Closed walks for free fermions on an infinite decorated chain of three sites per cell

Each site has one fermion mode, and the number of particles is free. H is the sum of h over all shifts of the site numbers by multiples of 3. Enclose the ground-state energy per cell, e₀, for
  (a) h = (−c₁†c₂ − c₁†c₃ − c₂†c₃ − c₂†c₅ − c₃†c₄ + h.c.)
  (b) h = (−c₁†c₂ − c₁†c₃ − c₂†c₃ + c₂†c₅ − c₃†c₄ + h.c.)
  (c) h = (−2c₁†c₂ − 3c₁†c₃ − 3c₂†c₃ − c₂†c₅ − c₃†c₄ + h.c.) + 2c₁†c₁ + c₂†c₂ + c₃†c₃
  (d) h = (−c₁†c₂ − c₁†c₃ − c₂†c₃ + c₂†c₅ − 2c₃†c₄ + h.c.)

Bounds, including intermediate ones, are rounded outwards (lower ones down, upper ones up). Percentages come from the rounded numbers as printed.

(a) Let T be the one-particle matrix, with traces per cell. Filling its negative levels gives e₀ = (tr T − S)/2, with S = tr |T|. S is bounded through the traces of powers of T, which are sums over closed walks. Here tr T = 0. Applied to each site's unit vector, T, T² and T³ give the nonzero amplitudes (with × marking repeats)
  site 1 (and 3, in another order): {−1 ×3}, {1 ×5, 2, 3}, {−7, −6, −5, −2 ×7, −1 ×2}
  site 2: {−1 ×4}, {1 ×6, 2 ×2, 4}, {−8 ×2, −7 ×2, −2 ×7, −1 ×4}
Their squared norms add up to tr T² = 2·3 + 4 = 10, tr T⁴ = 2·18 + 30 = 66 and tr T⁶ = 2·140 + 258 = 538. By Hölder's inequality, √((tr T²)³/tr T⁴) ≤ S ≤ √(n tr T²) for n sites. That is √(10³/66) ≤ S ≤ √(3·10), or 3.8924 ≤ S ≤ 5.4773.

By the rows' sums of absolute values, every level has a size x between 0 and 4. Sum over the levels a polynomial that is nonnegative there, and whose only odd power is x:
  (2x − 3)²(4 − x)(x + 7) = −4x⁴ + 139x² − 363x + 252, so S ≤ (−4·66 + 139·10 + 252·3)/363 = 1882/363 ≤ 5.1846
  (x² − 4x + 3)²(x² + 8x + 19) = x⁶ − 23x⁴ + 235x² − 384x + 171, so S ≤ (538 − 23·66 + 235·10 + 171·3)/384 = 1883/384 ≤ 4.9037
  x(2x − 5)²(4 − x)(36x² + 324x + 845) = −144x⁶ + 4504x⁴ − 56325x² + 84500x, so S ≥ (144·538 − 4504·66 + 56325·10)/84500 ≥ 4.0645
Finally, e₀ = −S/2.

Hence −2.4519 ≤ e₀ ≤ −2.0322, a gap of 21% of the upper bound's depth below the spectrum's mean (at 0). A grid of wavevectors gives −2.295 (uncertified).

(b) Here tr T = 0. Applied to each site's unit vector, T, T² and T³ give the nonzero amplitudes
  site 1 (and 3): {−1 ×3}, {−1, 1 ×4, 3}, {−5 ×2, −4, −2, −1 ×2}
  site 2: {−1 ×2, 1 ×2}, {−1 ×2, 1 ×4, 4}, {−5 ×2, −2, −1 ×2, 1 ×2, 6 ×2}
So tr T² = 2·3 + 4 = 10, tr T⁴ = 2·14 + 22 = 50 and tr T⁶ = 2·72 + 130 = 274. By Hölder's inequality, √(10³/50) ≤ S ≤ √(3·10), or 4.4721 ≤ S ≤ 5.4773.

Now x ≤ 4:
  (2x − 3)²(4 − x)(x + 7) = −4x⁴ + 139x² − 363x + 252, so S ≤ (−4·50 + 139·10 + 252·3)/363 = 1946/363 ≤ 5.3609
  (2x² − 7x + 5)²(4x² + 28x + 59) = 16x⁶ − 272x⁴ + 2211x² − 3430x + 1475, so S ≤ (16·274 − 272·50 + 2211·10 + 1475·3)/3430 ≤ 5.0493
  x(x − 2)²(4 − x)(x² + 8x + 18) = −x⁶ + 26x⁴ − 232x² + 288x, so S ≥ (274 − 26·50 + 232·10)/288 = 647/144 ≥ 4.4930
Finally, e₀ = −S/2.

Hence −2.5247 ≤ e₀ ≤ −2.2465, a gap of 12% of the upper bound's depth below the spectrum's mean (at 0). A grid of wavevectors gives −2.418.

(c) Here tr T = 4. Applied to each site's unit vector, T, T² and T³ give the nonzero amplitudes
  site 1: {−3, −2, −1, 2}, {−3 ×2, 2, 3 ×3, 5, 18}, {−69, −45, −31, −15, −7, −5, −3, −2, 5 ×3, 42}
  site 2: {−3, −2, −1 ×2, 1}, {−2 ×2, 1 ×2, 2, 3 ×2, 5 ×2, 16}, {−62, −38 ×2, −31, −7, −6, −5 ×2, −3, −2, −1 ×2, 2, 3 ×2, 5, 14}
  site 3: {−3 ×2, −1, 1}, {−3 ×2, 3 ×3, 5, 20}, {−69, −62, −45, −15, −6, −5, −3 ×4, 2, 32}
So tr T² = 18 + 16 + 20 = 54, tr T⁴ = 398 + 338 + 470 = 1206 and tr T⁶ = 9898 + 8086 + 11980 = 29964. By Hölder's inequality, √(54³/1206) ≤ S ≤ √(3·54), or 11.4265 ≤ S ≤ 12.7280.

Now x ≤ 8:
  (x − 4)²(8 − x)(x + 16) = −x⁴ + 176x² − 1152x + 2048, so S ≤ (−1206 + 176·54 + 2048·3)/1152 = 2407/192 ≤ 12.5365
  (x² − 8x + 15)²(x² + 16x + 79) = x⁶ − 83x⁴ + 3811x² − 15360x + 17775, so S ≤ (29964 − 83·1206 + 3811·54 + 17775·3)/15360 ≤ 12.3038
Finally, e₀ = (4 − S)/2.

Hence −4.1519 ≤ e₀ ≤ −3.7132, a gap of 7.7% of the upper bound's depth below the spectrum's mean (at 2). A grid of wavevectors gives −4.134.

(d) Here tr T = 0. Applied to each site's unit vector, T, T² and T³ give the nonzero amplitudes
  site 1 (and 3): {−2, −1 ×2}, {−1, 1 ×3, 2 ×2, 6}, {−15, −11, −7, −4, −2, −1 ×6, 1}
  site 2: {−1 ×2, 1 ×2}, {−1 ×2, 1 ×6, 4}, {−7 ×2, −2, −1 ×6, 1 ×4, 5 ×2}
So tr T² = 2·6 + 4 = 16, tr T⁴ = 2·48 + 24 = 120 and tr T⁶ = 2·422 + 162 = 1006. By Hölder's inequality, √(16³/120) ≤ S ≤ √(3·16), or 5.8423 ≤ S ≤ 6.9283.

Now x ≤ 4:
  (x − 2)²(4 − x)(x + 8) = −x⁴ + 44x² − 144x + 128, so S ≤ (−120 + 44·16 + 128·3)/144 = 121/18 ≤ 6.7223
  (x² − 4x + 3)²(x² + 8x + 19) = x⁶ − 23x⁴ + 235x² − 384x + 171, so S ≤ (1006 − 23·120 + 235·16 + 171·3)/384 = 2519/384 ≤ 6.5599
  x(2x − 5)²(4 − x)(36x² + 324x + 845) = −144x⁶ + 4504x⁴ − 56325x² + 84500x, so S ≥ (144·1006 − 4504·120 + 56325·16)/84500 ≥ 5.9832
Finally, e₀ = −S/2.

Hence −3.2800 ≤ e₀ ≤ −2.9916, a gap of 9.6% of the upper bound's depth below the spectrum's mean (at 0). A grid of wavevectors gives −3.190.